Free energy of the spin-½ Heisenberg antiferromagnet on the stacked honeycomb lattice with two types of bond at T = 4

The infinite stacked honeycomb lattice has sites A and B in each cell (x,y,z). With a bare letter meaning cell 0, the bonds of type 1 are the translates of A–A(0,0,1), A–B, A–B(−1,0,0) and B–B(0,0,1); those of type 2 are the translates of A–B(0,−1,0). Each site has Pauli matrices σ = (X, Y, Z), and H is the sum of σᵢ·σⱼ over bonds of type 1 and (1/4) σᵢ·σⱼ over bonds of type 2. Bound f = −T ln tr e^(−H/T) per site.

Bounds are rounded outwards (lower ones down, upper ones up). Gaps and their scale Δ come from the printed numbers, and Δ is rounded up.

Cover the lattice with copies of a tile of N sites. The product of their Gibbs states gives Nf ≤ −T ln tr e^(−H_tile/T) + ⟨cut bonds⟩ (Gibbs–Bogoliubov).

The tile 1 = A, 2 = B has these levels.
total spin 0: −3
total spin 1: 1
The trace is e^(3/4) + 3e^(−1/4) ≈ 4.4534, and the cut bonds average zero, so f ≤ −2.9873.

The tile 1 = A, 2 = B, 3 = A(0,0,1), 4 = B(0,0,1), repeated by (1,0,0), (0,1,0) and (0,0,2), has these levels.
total spin 0: −8, 0
total spin 1: −4, 0 (×2)
total spin 2: 4
The trace is e^(2) + 3e^(1) + 7 + 5e^(−1) ≈ 24.383, so f ≤ −3.1938.

The tile 1 = A(0,0,−1), 2 = B(0,0,−1), 3 = A, 4 = B, 5 = A(0,0,1), 6 = B(0,0,1), repeated by (1,0,0), (0,1,0) and (0,0,3), has these levels.
total spin 0: the characteristic polynomial has the factor E³ + 15E² + 27E − 51, and the levels are −12.518, −5, −3.611, −1, 1.128
total spin 1: the characteristic polynomial has the factor E⁴ + 10E³ − 8E² − 138E + 7, and the levels are −9.241, −2 − √17, −5, −4.296, −3, 0.051, 1, −2 + √17, 3.486
total spin 2: −3, 1 (×2), 3, 5
total spin 3: 7
With them unrounded, the trace is e^(3.13) + 3e^(2.31) + 3e^(1.53) + 4e^(5/4) + 3e^(1.07) + … ≈ 132.25, so f ≤ −3.2564.

These are the bounds from the tiles found to keep the most squared coupling, with times that leave out that search.
N | bonds kept | f ≤ | time
2 | 1 of 5 | −2.9873 | <0.01 s
4 | 4 of 10 | −3.1938 | 0.01 s
6 | 7 of 15 | −3.2564 | 0.02 s
8 | 10 of 20 | −3.2880 | 0.03 s
10 | 13 of 25 | −3.3051 | 0.1 s
12 | 17 of 30 | −3.3500 | 2 s

Now order the sites by z, then y, then x, then letter. Give each a shield, a few earlier sites, and let h be its bonds to earlier sites. By strong subadditivity, f is at least the mean over sites of ⟨h⟩ − T[S(site and shield) − S(shield)]. Each term alone is at least −T ln λmax(R), where R is e^(−h/T) traced over the site.
A has the earlier neighbours B(−1,0,0), B(0,−1,0), A(0,0,−1), and R has eigenvalues 2.012 (×2), 2.484 (×2), 2.710 (×4). Its shield then grows by B(0,0,−1), A(1,0,−1), B(1,−1,0).
B has the earlier neighbours A, B(0,0,−1), and R has eigenvalues 2.000, 2.621 (×3). Its shield then grows by A(1,0,−1), B(1,−1,0), A(0,1,−1), B(1,0,−1).
So −2 ln(2.710 × 2.621) gives f ≥ −3.93. The Markov entropy decomposition instead minimizes that mean over density matrices that agree wherever their images under H's symmetries overlap, with shields grown to k sites. Its gap to the best tiling's f ≤ −3.3500 is given relative to Δ = 0.884, the most that the best lower bound lets f lie below −T ln 2.
k | unknown averages | f ≥ | gap/Δ | time
2 | 10 | −3.8975 | 62% | 0.1 s
3 | 15 | −3.7418 | 44% | 0.1 s
4 | 45 | −3.6956 | 39% | 0.3 s
5 | 175 | −3.6631 | 35% | 1 s
6 | 645 | −3.6563 | 35% | 10 s

These are some uncertified averages in the density matrices that attain those bounds, with a dash where none of them holds the sites.
average | k = 2 | k = 3 | k = 6
⟨XX⟩ on A, A(0,0,1) | −0.357 | −0.332 | −0.303
⟨XX⟩ on A, B | −0.357 | −0.334 | −0.304
⟨XX⟩ on A, B(0,−1,0) | −0.209 | −0.196 | −0.092
⟨ZZ⟩ on B(−1,0,0), B(0,−1,0) | 0.277 | 0.250 | 0.062
⟨ZZ⟩ on B(−1,0,0), A(0,0,−1) | 0.333 | 0.219 | 0.128
⟨ZZ⟩ on B(0,−1,0), A(0,0,−1) | 0.277 | 0.251 | 0.070
⟨ZZ⟩ on A, A(1,0,−1) | – | −0.444 | −0.087

With translations as the only lattice symmetry, k = 5 gives −3.6725. For comparison, the high-temperature series −T ln 2 − (195/64)T⁻¹ − (257/128)T⁻² + (7489/2048)T⁻³ is no bound. It is set beside the bounds on f here.
T | k = 5 ≥ | tiles ≤ | series
16 | −11.289 | −11.228 | −11.288
8 | −5.960 | −5.828 | −5.950
4 | −3.664 | −3.350 | −3.603
2 | −3.162 | −2.453 | −2.955
1 | −3.337 | −2.260 | −2.091